Is there a gap in a qutrit chain with the moves 01 ↔ 02 and 10 ↔ 20?

Each site of an infinite chain has the states |0⟩, |1⟩, |2⟩, and H = Σhᵢ, where hᵢ acts on 2 consecutive sites as P₁ + P₂ + 2P₃, with orthogonal projectors on
P₁: |01⟩ + |02⟩
P₂: |10⟩ − 2|20⟩
P₃: |21⟩
Bound Δ, the infimum of the positive spectrum over all finite defects and domain walls between zero-energy states.

All bounds are rounded outwards (lower ones down, upper ones up). The percentage width comes from the printed bounds.

The moves conserve the count N(1) + N(2). Up to period 3, the repeating patterns on which no term acts are 0, 1 and 2.

Upper bounds. H maps a finite defect in such patterns only to other shapes and positions of it, and any positive level among these is at least Δ. A search of thousands of defects for low levels gave these examples:
- …000 222… and …000 1 222… form a closed class, which stays in place. On it 2H = [[1,1], [1,1]]. Here there is 1 zero mode, and the next level is 1.
- …000 111… and …000 2 111… form a closed class, which stays in place. On it 2H = [[1,1], [1,5]]. Here the lowest level is (3 − √5)/2 ≤ 0.3820.
- …000 11 000…, …000 21 000…, …000 12 000… and …000 22 000… form a closed class, which stays in place. On it 10H = [[7,5,−4,0], [5,27,0,−4], [−4,0,13,5], [0,−4,5,13]]. Here the lowest level is at most 0.311245, a root of 5x³ − 25x² + 33x − 8.

On 3 sites, h₁+h₂ splits the strings on which it acts into connected classes:
001 002 (and 3 more with this spectrum): [[1,1], [1,1]]/2, eigenvalues 0, 1
010 020: [[7,1], [1,13]]/10, characteristic polynomial 10x² − 20x + 9, eigenvalues (10 − √10)/10, (10 + √10)/10
011 021: [[1,1], [1,5]]/2, characteristic polynomial x² − 3x + 1, eigenvalues (3 − √5)/2, (3 + √5)/2
101 102 201 202: [[7,5,−4,0], [5,7,0,−4], [−4,0,13,5], [0,−4,5,13]]/10, eigenvalues 0, 1 (×2), 2
121 (and 3 more with this spectrum): 2
210 220: [[11,−2], [−2,4]]/5, characteristic polynomial 5x² − 15x + 8, eigenvalues (15 − √65)/10, (15 + √65)/10

A short certificate, checked exactly, is M = {h₁,h₂} + ΣᵢΣ_P aᵢ(P) g(P) Pᵢ ≥ 0, where h = Σg(P) P:
projector | g | a₁, a₂ | g − Σa
P₁ | 1 | 0.79, 0.01 | 0.2
P₂ | 1 | 0.01, 0.79 | 0.2
P₃ | 2 | 0.52, 1.28 | 0.2
The anticommutators have total weight 1 at distance 1, as in H², and farther terms commute and have products ≥ 0. So the translates of M add up to at most H² − 0.2H, and Δ ≥ 0.2. On each class of connected states on which a term acts, M is
001 002 (and 1 more with this spectrum): [[1,1], [1,1]]/200, eigenvalues 0, 1/100
010 020: [[353,179], [179,1427]]/1000, eigenvalues 0.324, 1.46
011 021: [[79,279], [279,991]]/200, characteristic polynomial 2500x² − 13375x + 28, eigenvalues 0.00209, 5.35
012 022 (and 1 more with this spectrum): [[79,79], [79,79]]/200, eigenvalues 0, 79/100
101 102 201 202: [[207,205,−404,−400], [205,207,−400,−404], [−404,−400,813,805], [−400,−404,805,813]]/1000, eigenvalues 0, 1/100 (×2), 101/50
121 (and 1 more with this spectrum): 64/25
210 220: [[999,−558], [−558,316]]/500, characteristic polynomial 12500x² − 32875x + 216, eigenvalues 0.00659, 2.62
211 (and 1 more with this spectrum): 26/25

Lower bounds. Let εₘ be the least nonzero level of m consecutive terms with open ends. Terms more than 1 apart commute, so their products are ≥ 0, and ‖h‖ ≤ 2. Squaring the block and adding its translates, as Knabe did, then gives Δ ≥ (mεₘ − 2)/(m − 1). Gosset and Mozgunov's weights j(m + 1 − j) on the terms give (ε₇ − 1/6) at m = 7. More flexibly, a semidefinite program makes Σᵢⱼhᵢhⱼ/(m − |i − j|) − γΣhᵢ/m + Y⊗1 − 1⊗Y ≥ 0 on the block, where Y acts on the excited states of m − 1 terms, within each class of strings that they connect. Over all translates Y cancels and only distant products are missing, so H² ≥ γH and Δ ≥ γ.
m | largest matrix | εₘ ≥ | in the class of | Knabe | Gosset–Mozgunov | unknowns in Y | γ | seconds
2 | 4 | 0.3819 | 011 | none | none | 3 | 0.215 | 0.03
3 | 4 | 0.3112 | 0110 | none | none | 23 | 0.311244 | 0.09
4 | 8 | 0.3112 | 00110 | none | none | – | not run | 0.04
5 | 16 | 0.3112 | 000110 | none | 0.0278 | – | not run | 0.1
6 | 16 | 0.3112 | 0000110 | none | 0.100 | – | not run | 0.3
7 | 32 | 0.3112 | 00000110 | 0.0297 | 0.144 | – | not run | 0.7

What mattered at m = 3. Each version of that inequality is limited by a worst block state (uncertified), whose products at distance 0, 1, … add up to about the best γ, in units of its energy. With Y = 0 it has 50, 37, 13% of its energy on successive terms, whereas Y forces equal shares.
version | % of its energy in the leading parts of h | products by distance | γ
Y = 0 | P₁: 50, P₃: 37, P₂: 13 | 1.367, −1.582, 0.057 | none
no products beyond distance 1 | P₁: 50, P₃: 30, P₂: 20 | 1.305, −1.090 | 0.215
full | P₁: 54, P₃: 31, P₂: 15 | 1.308, −1.040, 0.043 | 0.311244

So 0.311244 ≤ Δ ≤ 0.311245, a width of under 0.001% of the upper bound.